Matching powers in a factorization for a well with exponential walls

(a) A particle on the line has H = −d²/dx² + V with V = e^(−4x) + 2e^(−2x) − 2e^(−x) − 5e^x + (5/4)e^(2x) (ħ²/2m = 1). E₀ is its lowest energy. Choose the factorization so as to cancel as much of V as possible. Does it give E₀ exactly?
(b) As in (a), with V = (9/4)e^(−4x) + 3e^(−2x) − 3e^(−x) − 5e^x + (5/4)e^(2x).
(c) As in (a), with V = 9e^(−4x) + 6e^(−2x) − 6e^(−x) − 5e^x + (5/4)e^(2x).

Bounds are rounded outwards (lower ones down, upper ones up). Gaps and percentages come from the rounded numbers as printed.

(a) Put y = e^(−x) > 0, so that y′ = −y and V = y⁴ + 2y² − 2y − 5/y + 5/(4y²).

For real W(x), integrating ‖ψ′ + Wψ‖² by parts gives H = A†A + U, with A = d/dx + W and U = V + W′ − W². As A†A ≥ 0, E₀ ≥ inf U, and a number lies under U if the difference can be written with no negative term. Take W = ay² + by + k + s/y, and cancel the coefficients in U of
  y⁴: 1 − a² = 0, take a = −1
  y³: −2ab = 2b = 0, so b = 0
  y²: −2ak − b² − 2a + 2 = 2k + 4 = 0, so k = −2
  y: −2as − 2bk − b − 2 = 2s − 2 = 0, so s = 1

With W = −y² − 2 + 1/y,
  W′ = 2y² + 1/y and W² = y⁴ + 4y² − 2y + 4 − 4/y + 1/y²
  U = 1/(4y²) − 4
  y²(U + 4) = 1/4 ≥ 0
so E₀ ≥ −4, though not with equality, as U isn't constant.

It pays to cancel less. For W = 3/(4y) − 5y/2,
  W′ = 5y/2 + 3/(4y) and W² = 25y²/4 − 15/4 + 9/(16y²)
  U = y⁴ − 17y²/4 + y/2 + 15/4 − 17/(4y) + 11/(16y²)
  y²(U + 19/6) = y⁶ − 17y⁴/4 + y³/2 + 83y²/12 − 17y/4 + 11/16 = (y − 1/3)²[(y − 4/3)²(y² + 10y/3 + 1829/576) + 11y²/576 + 77y/216] + (1/4)(y − 79/162)² + 43/52488 ≥ 0
so E₀ ≥ −19/6 > −3.17.

Upper bound. The mean energy of any trial state is at least E₀. Take ψ = φ = y³ e^(−5y), so that ψ′/φ = 5y − 3. Averaging over the normalized φ², ⟨yⁿ⁺¹⟩/⟨yⁿ⟩ = (n + 6)/10, so ⟨1/y²⟩ = 5, ⟨1/y⟩ = 2, ⟨y⟩ = 3/5, ⟨y²⟩ = 21/50 and ⟨y⁴⟩ = 189/625. Then
  kinetic = ⟨25y² − 30y + 9⟩ = 21/2 − 18 + 9 = 3/2
  potential = ⟨y⁴ + 2y² − 2y − 5/y + 5/(4y²)⟩ = 189/625 + 21/25 − 6/5 − 10 + 25/4 = −9519/2500
and E₀ ≤ 3/2 − 9519/2500 = −5769/2500 < −2.30.

So −3.17 ≤ E₀ ≤ −2.30, a gap of 31% of the zero-point energy (2.79). Numerically (uncertified) E₀ ≈ −2.651. On the same scale the lower bounds −4.00 and −3.17 miss it by 48% and 19%, and the upper by 13%.

(b) Put y = e^(−x) > 0, so that y′ = −y and V = 9y⁴/4 + 3y² − 3y − 5/y + 5/(4y²).

Take W = ay² + by + k + s/y, and cancel the coefficients in U of
  y⁴: 9/4 − a² = 0, take a = −3/2
  y³: −2ab = 3b = 0, so b = 0
  y²: −2ak − b² − 2a + 3 = 3k + 6 = 0, so k = −2
  y: −2as − 2bk − b − 3 = 3s − 3 = 0, so s = 1

With W = −3y²/2 − 2 + 1/y,
  W′ = 3y² + 1/y and W² = 9y⁴/4 + 6y² − 3y + 4 − 4/y + 1/y²
  U = 1/(4y²) − 4
  y²(U + 4) = 1/4 ≥ 0
so E₀ ≥ −4, though not with equality, as U isn't constant.

It pays to cancel less. For W = 3/(4y) − 3y,
  W′ = 3y + 3/(4y) and W² = 9y² − 9/2 + 9/(16y²)
  U = 9y⁴/4 − 6y² + 9/2 − 17/(4y) + 11/(16y²)
  y²(U + 29/10) = 9y⁶/4 − 6y⁴ + 37y²/5 − 17y/4 + 11/16 = (y − 1/3)²[(y − 1)²(9y²/4 + 6y + 7/2) + (y − 4/3)² + 8/1287] + (729/2860)(y − 305/486)² ≥ 0
so E₀ ≥ −29/10 = −2.9.

Upper bound. Take ψ = φ = y^(7/2) e^(−6y), so that ψ′/φ = 6y − 7/2. Averaging over the normalized φ², ⟨yⁿ⁺¹⟩/⟨yⁿ⟩ = (n + 7)/12, so ⟨1/y²⟩ = 24/5, ⟨1/y⟩ = 2, ⟨y⟩ = 7/12, ⟨y²⟩ = 7/18 and ⟨y⁴⟩ = 35/144. Then
  kinetic = ⟨36y² − 42y + 49/4⟩ = 14 − 49/2 + 49/4 = 7/4
  potential = ⟨9y⁴/4 + 3y² − 3y − 5/y + 5/(4y²)⟩ = 35/64 + 7/6 − 7/4 − 10 + 6 = −775/192
and E₀ ≤ 7/4 − 775/192 = −439/192 < −2.28.

So −2.90 ≤ E₀ ≤ −2.28, a gap of 20% of the zero-point energy (3.09). Numerically (uncertified) E₀ ≈ −2.534. On the same scale the lower bounds −4.00 and −2.90 miss it by 47% and 12%, and the upper by 8.2%.

(c) Put y = e^(−x) > 0, so that y′ = −y and V = 9y⁴ + 6y² − 6y − 5/y + 5/(4y²).

Take W = ay² + by + k + s/y, and cancel the coefficients in U of
  y⁴: 9 − a² = 0, take a = −3
  y³: −2ab = 6b = 0, so b = 0
  y²: −2ak − b² − 2a + 6 = 6k + 12 = 0, so k = −2
  y: −2as − 2bk − b − 6 = 6s − 6 = 0, so s = 1

With W = −3y² − 2 + 1/y,
  W′ = 6y² + 1/y and W² = 9y⁴ + 12y² − 6y + 4 − 4/y + 1/y²
  U = 1/(4y²) − 4
  y²(U + 4) = 1/4 ≥ 0
so E₀ ≥ −4, though not with equality, as U isn't constant.

It pays to cancel less. For W = 5/(6y) − 49y/12,
  W′ = 49y/12 + 5/(6y) and W² = 2401y²/144 − 245/36 + 25/(36y²)
  U = 9y⁴ − 1537y²/144 − 23y/12 + 245/36 − 25/(6y) + 5/(9y²)
  y²(U + 5/2) = 9y⁶ − 1537y⁴/144 − 23y³/12 + 335y²/36 − 25y/6 + 5/9 = (y − 2/3)²[(y − 1/3)²(9y² + 135y/8 + 45/4) + 9y³/8 + y²/4] + 11y⁴/144 + y³/24 ≥ 0
so E₀ ≥ −5/2 = −2.5.

Upper bound. Take ψ = φ = y^(9/2) e^(−9y), so that ψ′/φ = 9y − 9/2. Averaging over the normalized φ², ⟨yⁿ⁺¹⟩/⟨yⁿ⟩ = (n + 9)/18, so ⟨1/y²⟩ = 81/14, ⟨1/y⟩ = 9/4, ⟨y⟩ = 1/2, ⟨y²⟩ = 5/18 and ⟨y⁴⟩ = 55/486. Then
  kinetic = ⟨81y² − 81y + 81/4⟩ = 45/2 − 81/2 + 81/4 = 9/4
  potential = ⟨9y⁴ + 6y² − 6y − 5/y + 5/(4y²)⟩ = 55/54 + 5/3 − 3 − 45/4 + 405/56 = −6551/1512
and E₀ ≤ 9/4 − 6551/1512 = −3149/1512 < −2.08.

So −2.50 ≤ E₀ ≤ −2.08, a gap of 11% of the zero-point energy (3.80). Numerically (uncertified) E₀ ≈ −2.252. On the same scale the lower bounds −4.00 and −2.50 miss it by 46% and 6.5%, and the upper by 4.5%.